Adding strictly correlated electrons to 6 sites of a triangular lattice

A finite lattice model has any number of electrons, at most one per site. Along two unit vectors at 60°, the sites are A (1,0), B (2,0), C (0,1), D (1,1), E (2,1), F (3,1):

   A B
  C D E F

The Coulomb pair energy 36/r is rounded to w = 36, 21, 18, 14, 12 at squared distances r² = 1, 3, 4, 7, 9. For 0 ≤ x ≤ 0.8 the mean occupations are ρ = A 0.3, B 0.9, C x, D 0.2 + x, E 0.5, F 0.9. A plan is a mixture of configurations (lists of occupied sites) with these means, and V(x) is the least mean repulsion of any plan.

The pair energies are
   B  C  D  E  F
A 36 36 36 21 14
B    21 36 36 21
C       36 18 12
D          36 18
E             36

Lower bounds. For a potential u on the sites, let c be the least of repulsion minus summed u over the 64 configurations. Averaging over a plan gives V(x) ≥ c + Σ u_i ρ_i(x), a line of slope u_C + u_D. Each u below is optimal at the stated x, and a configuration that attains c is in brackets.
1. At x = 0, u = (50, 72, 33, 54, 72, 57) has c = 71 − 179 = −108 (ABF) and Σuρ = 177.9 + 87x, so V ≥ 69.9 + 87x.
2. At x = 0.8, u = (119, 126, 102, 138, 126, 87) has c = 251 − 560 = −309 (ABCEF) and Σuρ = 318 + 240x, so V ≥ 9 + 240x.
3. Lines 1 and 2 cross at x ≈ 0.40, where u = (86, 93, 68, 92, 93, 69) has c = 161 − 340 = −179 (ABDF) and Σuρ = 236.5 + 160x, so V ≥ 57.5 + 160x.
4. Lines 1 and 3 cross at x ≈ 0.17, where u = (69, 91, 51, 73, 91, 69) has c = 93 − 251 = −158 (ABE) and Σuρ = 224.8 + 124x, so V ≥ 66.8 + 124x.
5. Lines 2 and 3 cross at x ≈ 0.61, where u = (104, 126, 87, 126, 126, 87) has c = 161 − 443 = −282 (ABDF) and Σuρ = 311.1 + 213x, so V ≥ 29.1 + 213x.
6. Lines 1 and 4 cross at x ≈ 0.08, where u = (56, 78, 39, 60, 78, 57) has c = 71 − 191 = −120 (ABF) and Σuρ = 189.3 + 99x, so V ≥ 69.3 + 99x.
7. Lines 3 and 4 cross at x ≈ 0.26, where u = (86, 93, 66, 90, 93, 71) has c = 161 − 340 = −179 (ABDF) and Σuρ = 237.9 + 156x, so V ≥ 58.9 + 156x.
8. Lines 3 and 5 cross at x ≈ 0.54, where u = (86, 108, 69, 108, 108, 75) has c = 161 − 377 = −216 (ABDF) and Σuρ = 266.1 + 177x, so V ≥ 50.1 + 177x.
9. Lines 2 and 5 cross at x ≈ 0.74, where u = (107, 126, 90, 126, 126, 87) has c = 251 − 536 = −285 (ABCEF) and Σuρ = 312 + 216x, so V ≥ 27 + 216x.
10. Lines 4 and 7 cross at x ≈ 0.25, where u = (71, 93, 51, 75, 93, 71) has c = 164 − 328 = −164 (ABEF) and Σuρ = 230.4 + 126x, so V ≥ 66.4 + 126x.
11. Lines 3 and 8 cross at x ≈ 0.44, where u = (86, 102, 69, 102, 102, 69) has c = 161 − 359 = −198 (ABDF) and Σuρ = 251.1 + 171x, so V ≥ 53.1 + 171x.
12. Lines 5 and 8 cross at x ≈ 0.58, where u = (92, 114, 75, 114, 114, 75) has c = 161 − 395 = −234 (ABDF) and Σuρ = 277.5 + 189x, so V ≥ 43.5 + 189x.

Upper bounds. At both ends, and wherever the highest line changes, a plan attains it:
x = 0: 0.3 BEF + 0.2 ABF + 0.2 BDF + 0.1 AEF + 0.1 BE + 0.1 BF costs 0.3·93 + 0.2·71 + 0.2·75 + 0.1·71 + 0.1·36 + 0.1·21 = 69.9.
Lines 1 and 6, x = 0.6/12 = 0.05: 0.3 BEF + 0.25 BDF + 0.2 ABF + 0.1 AEF + 0.1 BE + 0.05 BCF costs 0.3·93 + 0.25·75 + 0.2·71 + 0.1·71 + 0.1·36 + 0.05·54 = 74.25.
Lines 6 and 4, x = 2.5/25 = 0.1: 0.3 BDF + 0.3 BEF + 0.2 ABF + 0.1 AEF + 0.1 BCE costs 0.3·75 + 0.3·93 + 0.2·71 + 0.1·71 + 0.1·75 = 79.2.
Lines 4 and 10, x = 0.4/2 = 0.2: 0.4 BDF + 0.2 BCEF + 0.1 ABE + 0.1 ABF + 0.1 AEF + 0.1 BEF costs 0.4·75 + 0.2·144 + 0.1·93 + 0.1·71 + 0.1·71 + 0.1·93 = 91.6.
Lines 10 and 7, x = 7.5/30 = 0.25: 0.45 BDF + 0.25 BCEF + 0.1 ABE + 0.1 AEF + 0.05 ABEF + 0.05 ABF costs 0.45·75 + 0.25·144 + 0.1·93 + 0.1·71 + 0.05·164 + 0.05·71 = 97.9.
Lines 7 and 3, x = 1.4/4 = 0.35: 0.35 BCEF + 0.35 BDF + 0.1 ABDF + 0.1 ABE + 0.05 ADEF + 0.05 ADF costs 0.35·144 + 0.35·75 + 0.1·161 + 0.1·93 + 0.05·161 + 0.05·68 = 113.5.
Lines 3 and 11, x = 4.4/11 = 0.4: 0.3 BCEF + 0.3 BDF + 0.2 ABDF + 0.1 ADEF + 0.1 BCE costs 0.3·144 + 0.3·75 + 0.2·161 + 0.1·161 + 0.1·75 = 121.5.
Lines 11 and 8, x = 3/6 = 0.5: 0.3 BCEF + 0.2 ABDF + 0.2 BCDF + 0.1 ADEF + 0.1 BDE + 0.1 BDF costs 0.3·144 + 0.2·161 + 0.2·144 + 0.1·161 + 0.1·108 + 0.1·75 = 138.6.
Lines 8 and 12, x = 6.6/12 = 0.55: 0.3 BCDF + 0.25 BCEF + 0.2 ABDF + 0.1 ADEF + 0.1 BDE + 0.05 BDEF costs 0.3·144 + 0.25·144 + 0.2·161 + 0.1·161 + 0.1·108 + 0.05·183 = 147.45.
Lines 12 and 5, x = 14.4/24 = 0.6: 0.3 BCDF + 0.2 ABDF + 0.2 BCEF + 0.1 ADEF + 0.1 BCDE + 0.1 BDEF costs 0.3·144 + 0.2·161 + 0.2·144 + 0.1·161 + 0.1·183 + 0.1·183 = 156.9.
Lines 5 and 9, x = 2.1/3 = 0.7: 0.3 BCDF + 0.2 ABDF + 0.2 BCDEF + 0.1 ADEF + 0.1 BCDE + 0.1 BCEF costs 0.3·144 + 0.2·161 + 0.2·270 + 0.1·161 + 0.1·183 + 0.1·144 = 178.2.
Lines 9 and 2, x = 18/24 = 0.75: 0.35 BCDF + 0.25 BCDEF + 0.15 ABDF + 0.1 ADEF + 0.1 BCDE + 0.05 ABCEF costs 0.35·144 + 0.25·270 + 0.15·161 + 0.1·161 + 0.1·183 + 0.05·251 = 189.
x = 0.8: 0.3 BCDEF + 0.3 BCDF + 0.2 ABDF + 0.1 ACDEF + 0.1 BCDE costs 0.3·270 + 0.3·144 + 0.2·161 + 0.1·263 + 0.1·183 = 201.
Mixing neighbouring plans attains it in between, so V is exact throughout. Its greatest sag below its end-to-end chord is 13.95, and relative to that the largest gap was 119% with 2 lines, 27% with 3 or 4, 12% with 5 to 7 and 2.9% with 8 to 11.

At a kink two potentials are optimal, so their difference stops a combination of counts n from fluctuating:
x | slope | in every optimal plan
0.05 | 87 → 99 | n(ABCDE) = 2
0.1 | 99 → 124 | 13n(ABDE) + 12n(CF) = 38
0.2 | 124 → 126 | n(ABDEF) = 3
0.25 | 126 → 156 | n(ACD) = 1
0.35 | 156 → 160 | n(CD) − n(F) = 0
0.4 | 160 → 171 | 10n(D) + 9n(BE) + n(C) = 19, and also n(CD) = 1
0.5 | 171 → 177 | n(BDEF) = 3
0.55 | 177 → 189 | n(ABCDE) = 3
0.6 | 189 → 213 | n(ABCDEF) = 4
0.7 | 213 → 216 | n(AC) = 1
0.75 | 216 → 240 | n(ACD) = 2
For any bias b between 126 and 156, V(x) − bx is least at x = 0.25. Of the slope's overall rise of 153, the kinks where the total number is sharp carry 25 at x = 0.1 (three electrons) and 24 at x = 0.6 (four electrons).